XY triangular-lattice fragment of six spins with a mode that reaches one spin

With Pauli matrices X, Y, Z, and no cut-off on the quanta, whose energy is the unit,
H = h + a†a + gV(a + a†), g = 2,
h = −0.25(X₁X₂ + Y₁Y₂ + X₂X₃ + Y₂Y₃ + X₂X₅ + Y₂Y₅ + X₃X₄ + Y₃Y₄ + X₃X₅ + Y₃Y₅ + X₅X₆ + Y₅Y₆),
V = X₂.
Enclose the lowest energy E.

Bounds are rounded outwards (lower ones down, upper ones up). Gaps come from the printed numbers.

h has the lowest level −1.928. With |A|² = A†A, dropping |a + gV|² leaves h − 4V² ≥ −5.928, where
V² = 1.
The bound ignores the commutators
C = [h, V] = 0.5i(Y₁Z₂ + Z₂Y₃ + Z₂Y₅),
D = [V, C] = Y₁Y₂ + Y₂Y₃ + Y₂Y₅,
C†C = 0.75 + 0.5(Y₁Y₃ + Y₁Y₅ + Y₃Y₅).

Eigenstates have ⟨[H, Va]⟩ = ⟨(C − V)a − gV²⟩ = 0. Adding cg times this and its adjoint turns the square into |a + g(1 − c)V − gcC|², and leaves h − g²[(1 + c²)V² − c(1 − c)D + c²C†C]. Its lowest level, a lower bound on E for any c, is at least −5.807 at c = 0.02, −5.764 at 0.03, −5.709 at 0.05, −5.816 at 0.1 and −6.179 at 0.15 (near the best of eleven values tried, 30 ms in all). For c = 0.05 the operator is
h − 4.01V² + 0.19D − 0.01C†C = −4.0175 − 0.25(X₁X₂ + X₂X₃ + X₂X₅ + X₃X₄ + Y₃Y₄ + X₃X₅ + X₅X₆ + Y₅Y₆) − 0.06(Y₁Y₂ + Y₂Y₃ + Y₂Y₅) − 0.005(Y₁Y₃ + Y₁Y₅) − 0.255Y₃Y₅.

The adiabatic bound works with the coordinate q = (a + a†)/2 instead. The zero-point energy of an oscillator of frequency κ gives a†a ≥ (1 − κ²)q² − (1 − κ)/2, and what is left can be minimized at each q. The lowest level of h + 4qV is concave in q, so it lies above its chords, and its slope is at most 4 in size. At q = 0, ±0.4, …, ±2.4 it is at least −1.928, −3.309, −4.888, −6.479, −8.074, −9.671, −11.269. With κ = 0.05 the worst piece is −1.681 − 3.995q + 0.9975q² − 0.475, at q ≈ 2.003, so E ≥ −6.157. A finer and wider grid gives −6.156 at κ = 0.05, and a coherent state at q = 2 gives E ≤ −5.670.

Ritz gives −3.293 with 1 quantum, −4.132 with 2, −5.048 with 4, −5.610 with 8 and −5.671656 with 16. From below, E ≥ x if every 64×64 pivot Fₙ = h + n − x − (n + 1)g²VFₙ₊₁⁻¹V is positive, where a completed square shows Fₙ ≥ n/2 for large n. With that and Ritz at 37 quanta, E is in [−5.6716679, −5.6716678] (0.2 s). Relative to the shift from h's level (≈ 3.74) the gaps are 6.9% (square), 1.0% (commutator) and 13% (adiabatic).

uncertified means | h | D | C†C
lowest level at c = 0 | −1.93 | 1.80 | 1.47
at c = 0.05 | −1.82 | 0.71 | 0.99
Ritz state, with ⟨a†a⟩ ≈ 4.0 | −1.68 | 0.11 | 0.91

As g varies, with the lower bounds on the left:
g | square | commutator (c) | adiabatic (κ) | E | coherent state
0.5 | −2.178 | −2.134 (0.2) | −2.331 (0.55) | [−2.096, −2.095] | −2.018
1 | −2.928 | −2.792 (0.15) | −3.141 (0.25) | [−2.726, −2.725] | −2.700
1.5 | −4.178 | −3.975 (0.1) | −4.403 (0.1) | [−3.934, −3.933] | −3.929
2 | −5.928 | −5.709 (0.05) | −6.156 (0.05) | [−5.672, −5.671] | −5.670
3 | −10.928 | −10.678 (0.03) | −11.162 (0.05) | [−10.665, −10.664] | −10.663
4 | −17.928 | −17.704 (0.02) | −18.162 (0) | [−17.662, −17.661] | −17.661